Classical spins with compass terms on the 1/5-depleted square lattice, with J₁, K₁, J₁′ and J₂

The infinite 1/5-depleted square lattice consists of the integer points (x, y) with x + 2y not divisible by 5, with metric R² = x² + y². Each site has a classical unit vector S in three dimensions, and each pair of class 1 has the energy J₁ S·S′ + K₁(n·S)(n·S′), each pair of class 1′ has the energy J₁′ S·S′ and each pair of class 2 has the energy J₂ S·S′. For the separation (x, y) from S to S′, n is the shortest integer vector along (x, y, 0).

class | R² | example | pairs per site
1 | 1 | (1,0) to (2,0) | 1
1′ | 1 | (0,1) to (1,1) | 1/2
2 | 2 | (1,0) to (0,1), ends share no class-1 neighbours | 1

Bound the ground-state energy per site, E₀, for (J₁, K₁, J₁′, J₂) = (6, −5, 1, 2), (2, 3, 2, −1), (−4, 4, −3, 1) and (−1, −1, 3, 2).

Lower bounds given as decimals are rounded down. Gaps come from the printed bounds.

The Luttinger–Tisza method relaxes |S| = 1 on every site to ⟨|S|²⟩ = 1 on average. The energy is then a quadratic form in Fourier modes, so E₀ ≥ min λ(k), where λ is the lowest eigenvalue of Λ = ½ Σ M e^(ik·r), summed over the separations r from one sublattice to another, with M the matrix of a bond S·MS′. Here k·r = ux + vy, and the sublattices are those of (0,1), (0,2), (1,0) and (1,1). The nonzero upper entries are
Λ(1x,2x) = Λ(1z,2z) = Λ(3x,4x) = Λ(3z,4z) = (1/2)J₁ e^(iv) + (1/2)J₂ e^(i(−u−v))
Λ(1x,3x) = Λ(2x,4x) = (1/2)J₁ e^(−iu) + (1/2)K₁ e^(−iu) + (1/2)J₂ e^(i(u−v))
Λ(1x,4x) = Λ(1y,4y) = Λ(1z,4z) = (1/2)J₁′ e^(iu)
Λ(1y,2y) = Λ(3y,4y) = (1/2)J₁ e^(iv) + (1/2)K₁ e^(iv) + (1/2)J₂ e^(i(−u−v))
Λ(1y,3y) = Λ(1z,3z) = Λ(2y,4y) = Λ(2z,4z) = (1/2)J₁ e^(−iu) + (1/2)J₂ e^(i(u−v))
Λ(2x,3x) = Λ(2y,3y) = Λ(2z,3z) = (1/2)J₁′ e^(iv)

Symmetric points of the zone, with some exact eigenvalues, are:
k₁ = (0°, 0°): (J₁′ − 2J₁ − K₁ − 2J₂)/2 (×2), (J₁′ − 2J₁ − 2J₂)/2, (−K₁ − J₁′)/2 (×2), −J₁′/2 (×2), (K₁ − J₁′)/2 (×2), (2J₁ + J₁′ + 2J₂)/2, (2J₁ + K₁ + J₁′ + 2J₂)/2 (×2)
k₂ = (36°, 72°)
k₃ = (108°, 36°): (2J₁ − J₁′ − 2J₂)/2, (2J₁ + K₁ − J₁′ − 2J₂)/2 (×2), (2J₂ − 2J₁ − K₁ − J₁′)/2 (×2), (2J₂ − 2J₁ − J₁′)/2, (J₁′ − K₁)/2 (×2), J₁′/2 (×2), (K₁ + J₁′)/2 (×2)

For (6, −5, 1, 2), the largest singular value of M is 6 in class 1, 1 in class 1′ and 2 in class 2, so term by term E₀ ≥ −6 − (1/2)·1 − 2 = −17/2.
In floating point, λ = −15/2, −6.0208, −9/2 at the symmetric points. The least found is −15/2, at k₁. A grid of N steps along each reciprocal period misses at most B(2π/N)²/8, where B sums bounds on Λ's second derivatives in those phases. With B = 54/25, the grids N = 8, 64, 8192 (refined only where needed, in interval arithmetic) each have the least λ = −15/2, and so prove E₀ ≥ −7.67, −7.5027, −7.5001, in 0.3 s.
Collinear spins with periods (2,−1), (1,2), pointing along [0,0,−1] at (1,0), (0,2); [0,0,1] at (0,1), (1,1), have energies per site, coupling by coupling, of (−6, 0, 1/2, −2) and E = −15/2. So −7.5001 ≤ E₀ ≤ −15/2. Relative to the size of the upper bound, the gaps were 13% (terms) and 0.0013% (Luttinger–Tisza, all from the grid and rounding).

For (2, 3, 2, −1), the largest singular value of M is 5 in class 1, 2 in class 1′ and 1 in class 2, so term by term E₀ ≥ −5 − (1/2)·2 − 1 = −7.
Here λ = −5/2, −3.6401, −11/2 at the symmetric points. The least found is −11/2, at k₃. With B = 8/5, the grids N = 8, 64, 8192 each have the least λ = −11/2, and so prove E₀ ≥ −5.63, −5.5020, −5.5001.
Collinear spins with periods (3,1), (−1,3), pointing along [1,0,0] at (1,0), (0,1), (3,0), (2,1); [−1,0,0] at (2,0), (1,1), (0,2), (2,2), have energies (−2, −3/2, −1, −1) and E = −11/2. So −5.5001 ≤ E₀ ≤ −11/2. The gaps were 27% (terms) and 0.0018% (Luttinger–Tisza, all from the grid and rounding).

For (−4, 4, −3, 1), the largest singular value of M is 4 in class 1, 3 in class 1′ and 1 in class 2, so term by term E₀ ≥ −4 − (1/2)·3 − 1 = −13/2.
Here λ = −9/2, −4.2720, −7/2 at the symmetric points. The least found is −9/2, at k₁. With B = 42/25, the grids N = 8, 64, 8192 each have the least λ = −9/2, and so prove E₀ ≥ −4.63, −4.5021, −4.5001, in 0.3 s.
Parallel spins along (0,0,1) have energies (−4, 0, −3/2, 1) and E = −9/2. So −4.5001 ≤ E₀ ≤ −9/2. The gaps were 44% (terms) and 0.0022% (Luttinger–Tisza, all from the grid and rounding).

For (−1, −1, 3, 2), the largest singular value of M is 2 in class 1, 3 in class 1′ and 2 in class 2, so term by term E₀ ≥ −2 − (1/2)·3 − 2 = −11/2.
Here λ = −2, −2.9155, −5 at the symmetric points. The least found is −5, at k₃. With B = 41/25, the grids N = 8, 64, 8192 each have the least λ = −5, and so prove E₀ ≥ −5.13, −5.0020, −5.0001.
Collinear spins with periods (3,1), (−1,3), pointing along [−1,0,0] at (1,0), (2,0), (1,1), (2,1); [1,0,0] at (0,1), (0,2), (3,0), (2,2), have energies (−1, −1/2, −3/2, −2) and E = −5. So −5.0001 ≤ E₀ ≤ −5. The gaps were 10% (terms) and 0.0020% (Luttinger–Tisza, all from the grid and rounding).